Classical spins with Kitaev, Dzyaloshinskii–Moriya and compass terms on the checkerboard lattice, with J₁, K₁, D₁, J₂ and K₂

The infinite checkerboard lattice consists of the integer points (x, y) with x + y odd, with metric R² = x² + y². Only symmetries that also keep the grid of points with x and y both even count. Each site has a classical unit vector S in three dimensions, and each pair of class 1 has the energy J₁ S·S′ + K₁ S_γS′_γ + D₁ n·(S×S′) and each pair of class 2 has the energy J₂ S·S′ + K₂(n·S)(n·S′). For the separation (x, y) from S to S′, n is the shortest integer vector along (x, y, 0), and γ is the axis on which n vanishes.

class | R² | example | pairs per site
1 | 2 | (1,0) to (0,1) | 2
2 | 4 | (−1,0) to (1,0) | 1

Bound the ground-state energy per site, E₀, for (J₁, K₁, D₁, J₂, K₂) = (1, −2, 2, 2, −3), (4, −1, −2, 2, 2), (−3, −6, −6, −1, 1) and (−2, 4, 1, −2, −2).

Decimal bounds, including those on singular values, are rounded outwards (lower ones down, upper ones up). Gaps come from the printed bounds.

The Luttinger–Tisza method relaxes |S| = 1 on every site to ⟨|S|²⟩ = 1 on average. The energy is then a quadratic form in Fourier modes, so E₀ ≥ min λ(k), where λ is the lowest eigenvalue of Λ = ½ Σ M e^(ik·r), summed over the separations r from one sublattice to another, with M the matrix of a bond S·MS′. Here k·r = ux + vy, and the sublattices are those of (0,1) and (1,0). The nonzero upper entries are
Λ(1x,1x) = Λ(1z,1z) = J₂ cos 2v
Λ(1x,2x) = Λ(1y,2y) = 2J₁ cos u cos v
Λ(1x,2z) = −2D₁ i cos u sin v
Λ(1y,1y) = J₂ cos 2v + K₂ cos 2v
Λ(1y,2z) = 2D₁ i sin u cos v
Λ(1z,2x) = 2D₁ i cos u sin v
Λ(1z,2y) = −2D₁ i sin u cos v
Λ(1z,2z) = 2J₁ cos u cos v + 2K₁ cos u cos v
Λ(2x,2x) = J₂ cos 2u + K₂ cos 2u
Λ(2y,2y) = Λ(2z,2z) = J₂ cos 2u

Symmetric points of the zone, with some exact eigenvalues, are:
k₁ = (0°, 0°): J₂ − 2J₁ − 2K₁, 2J₁ + 2K₁ + J₂, and four more
k₂ = (90°, 0°): −J₂ − K₂, J₂, and four more
k₃ = (90°, 90°): −J₂ − K₂ (×2), −J₂ (×4)

For (1, −2, 2, 2, −3), the largest singular value of M is at most 3.829 in class 1 and 2 in class 2, so term by term E₀ ≥ −2·3.829 − 2 ≥ −9.66.
In floating point, λ = −2, −5.5311, −2 at the symmetric points. The least found is −5.5311, at k₂. A grid of N steps along each reciprocal period misses at most B(2π/N)²/8, where B sums bounds on Λ's second derivatives in those phases. With B = 9, the grids N = 8, 64, 8192 (refined only where needed, in interval arithmetic) each have the least λ = −5.5311, and so prove E₀ ≥ −6.23, −5.542, −5.5312, in 0.3 s.
Noncoplanar spins, optimized in the 8-site cell with periods (4,0), (0,4) (directions not listed), have energies per site, coupling by coupling, of (0, 0, −3.9694, −0.2470, −1.3147) and E ≤ −5.5311. So −5.5312 ≤ E₀ ≤ −5.5311. Relative to the size of the upper bound, the gaps were 75% (terms) and 0.0018% (Luttinger–Tisza, all from the grid and rounding).

For (4, −1, −2, 2, 2), the largest singular value of M is 5 in class 1 and 4 in class 2, so term by term E₀ ≥ −2·5 − 4 = −14.
Here λ = −5.0623, −4.4721, −4 at the symmetric points. The least found is −6.5519, at k = (34.8°, 34.8°). With B = 14, the grids N = 8, 64, 8192 have the least λ = −6.5098, −6.5510, −6.55189, and so prove E₀ ≥ −7.6, −6.568, −6.5519, in 0.3 s. The eigenvector there is elliptical, with axis ratio 0.83 on the first sublattice.
Noncoplanar spins, optimized in the 10-site cell with periods (2,2), (−4,6) (directions not listed), have energies (−5.22228, 0.58908, −2.66567, 0.61279, 0.15923) and E ≤ −6.5268. So −6.5519 ≤ E₀ ≤ −6.5268. The gaps were 115% (terms) and 0.38% (Luttinger–Tisza).

For (−3, −6, −6, −1, 1), the largest singular value of M is at most 13.393 in class 1 and 1 in class 2, so term by term E₀ ≥ −2·13.393 − 1 ≥ −27.79.
Here λ = −19, −12.0416, 0 at the symmetric points. The least found is −19.0878, at k = (20.3°, 0°). With B = 23, the grids N = 8, 64, 8192 have the least λ = −19.0840, −19.0876, −19.0878, and so prove E₀ ≥ −20.9, −19.116, −19.0879, in 0.3 s. The eigenvector there is elliptical, with axis ratio 0.31 on the first sublattice.
Parallel spins along (0,0,−1) have energies (−6, −12, 0, −1, 0) and E = −19. So −19.0879 ≤ E₀ ≤ −19. The gaps were 46% (terms) and 0.46% (Luttinger–Tisza).

For (−2, 4, 1, −2, −2), the largest singular value of M is at most 3.415 in class 1 and 4 in class 2, so term by term E₀ ≥ −2·3.415 − 4 ≥ −10.83.
Here λ = −7.1231, −4.6056, 2 at the symmetric points. The least found is −7.1231, at k₁. With B = 11, the grids N = 8, 64, 8192 each have the least λ = −7.1231, and so prove E₀ ≥ −7.98, −7.137, −7.1232.
Coplanar spins with periods (2,0), (0,2), pointing along [−1576,1231,0] at (1,0); [−1231,1576,0] at (0,1), have energies (−3.8809, 0, 0, −2, −1.2422) and E ≤ −7.1231. So −7.1232 ≤ E₀ ≤ −7.1231. The gaps were 52% (terms) and 0.0014% (Luttinger–Tisza, all from the grid and rounding).